Lower bounds from smaller clusters, for charges (+4, +3, −3, −3) of masses (2, 2, 1, 1)

Four point charges move in continuous three-dimensional space, with H = Σ pᵢ²/2mᵢ + Σᵢ<ⱼ qᵢqⱼ/rᵢⱼ and ħ = 1. Particles 1 to 4 have charges +4, +3, −3, −3 and masses 2, 2, 1, 1. E is the bottom of the spectrum, at zero total momentum, with identical particles symmetric in space. Labels such as 13 name groups of particles. Bound E by splitting H.

Bounds are rounded outwards (lower ones down, upper ones up). Gaps, and percentages of them, come from the printed numbers.

If H is split into pieces, E is at least the sum of their ground energies. An attraction −g/r with kinetic energy νk²/2, where the momentum k is conjugate to the separation, has the ground energy −g²/(2ν). An isolated pair has ν = 1/mᵢ + 1/mⱼ:
attracting pairs | g | ν | energy alone
13, 14 | 12 | 1.5 | −48
23, 24 | 9 | 1.5 | −27

Drop the repulsions (12, 34) and divide each particle's kinetic energy equally among its attractions. Rounded down, the pairs get ν₁₃ = ν₁₄ = ν₂₃ = ν₂₄ = 0.75, so E ≥ −½[2 × 144/0.75 + 2 × 81/0.75] = −300.00. Better, particle 1 gives 0.5 to 13 and 0.5 to 14; 2 gives 0.5 to 23 and 0.5 to 24; 3 gives 0.61 to 13 and 0.39 to 23; 4 gives 0.61 to 14 and 0.39 to 24. Then ν₁₃ = ν₁₄ = 0.86; ν₂₃ = ν₂₄ = 0.64, and E ≥ −½[2 × 144/0.86 + 2 × 81/0.64] ≥ −294.01.

At zero total momentum p₁ can be eliminated, and any combination Σcₙpₙ with cⱼ − cᵢ = 1 (and c₁ = 0) is conjugate to the separation of i and j. A semidefinite program picks
k₁₃ = 0.44p₂ + p₃ + 0.27p₄, ν₁₃ = 1.173
k₁₄ = 0.44p₂ + 0.27p₃ + p₄, ν₁₄ = 1.173
k₂₃ = −0.53p₂ + 0.47p₃ − 0.15p₄, ν₂₃ = 0.955
k₂₄ = −0.53p₂ − 0.15p₃ + 0.47p₄, ν₂₄ = 0.955
To three decimals, Σνk² is 0.991p₂² + 1.491p₃² + 1.491p₄² + 0.987p₂·p₃ + 0.987p₂·p₄ + 0.998p₃·p₄, and twice the kinetic energy is p₂² + 1.5p₃² + 1.5p₄² + p₂·p₃ + p₂·p₄ + p₃·p₄. Unrounded, the latter minus the former is positive semidefinite. So E ≥ −½[2 × 144/1.173 + 2 × 81/0.955] ≥ −207.58.

A triple can also keep part of a repulsion. Each takes a positive part of the kinetic form, which fixes its three ν (rounded here, with their shares of the isolated values; the rest of each is spent in triples that lack that pair). Its energy is at least inf (hφ)/φ for its Hamiltonian h and any φ > 0 (Barta). Here log φ is a polynomial of 255 terms in compactified distances, and Bernstein expansions verify the infimum. With optimized shares:
134: potential −6.72/r₁₃ − 6.72/r₁₄ + 7.38/r₃₄, with ν₁₃ = 0.7536 (50%), ν₁₄ = 0.7536 (50%), ν₃₄ = 0.2223 (11%). Its pair 13 alone would have −29.96, and the triple is above −30.723.
234: potential −1.62/r₂₃ − 1.62/r₂₄ + 1.62/r₃₄, with ν₂₃ = 0.2541 (17%), ν₂₄ = 0.2541 (17%), ν₃₄ = 0.0177 (0.89%). Its pair 23 alone would have −5.164, and the triple is above −5.877.
123 (and likewise 124): potential −5.28/r₁₃ − 7.38/r₂₃ + 6/r₁₂, with ν₁₃ = 0.7225 (48%), ν₂₃ = 1.1354 (76%), ν₁₂ = 0.1198 (12%). Its pair 23 alone would have −23.98, and the triple is above −25.352.
So E ≥ −30.723 − 5.877 − 2 × 25.352 ≥ −87.31.

From above, 200 correlated Gaussians give E ≤ −78.38, in ball arithmetic. Relative to that energy:
pieces | E ≥ | gap | seconds
pairs, equal shares | −300.00 | 283% | –
pairs, tuned shares | −294.01 | 275% | –
pairs, mixed momenta | −207.58 | 165% | 0.03
triples | −87.31 | 11% | 67
Thus −87.31 ≤ E ≤ −78.38, from the row for triples. Triples close 93% of the gap that pairs leave.

The rest is uncertified. The triples' own trial energies add up to −86.83, so up to about 5.4% of their gap comes from bounding them, and the rest from the splitting. With the repulsions dropped, the best triples would give about −200. In the Gaussian state the repulsion is 37.1 (12) and 30.2 (34), or 52% of the pairs' gap of 129.20. Each triple's mean in that state exceeds its bound. The last column is the loss, relative to |E|, of the best splitting without that triple and its copies.
triple | mean | excess, over all copies | loss without it
134 | −27.485 | 3.238 | 27%
234 | −4.420 | 1.457 | 2.7%
123 (×2) | −23.241 | 4.222 | 77%

The relaxations' optimal ⟨1/r⟩, beside the Gaussian state's:
pairs | coupling | pairs' optimum | triples' optimum | Gaussians
12 | +12 | dropped | 3.1 | 3.09
13, 14 | −12 | 10.2 | 6.1 | 5.98
23, 24 | −9 | 9.42 | 5.0 | 4.48
34 | +9 | dropped | 2.8 | 3.35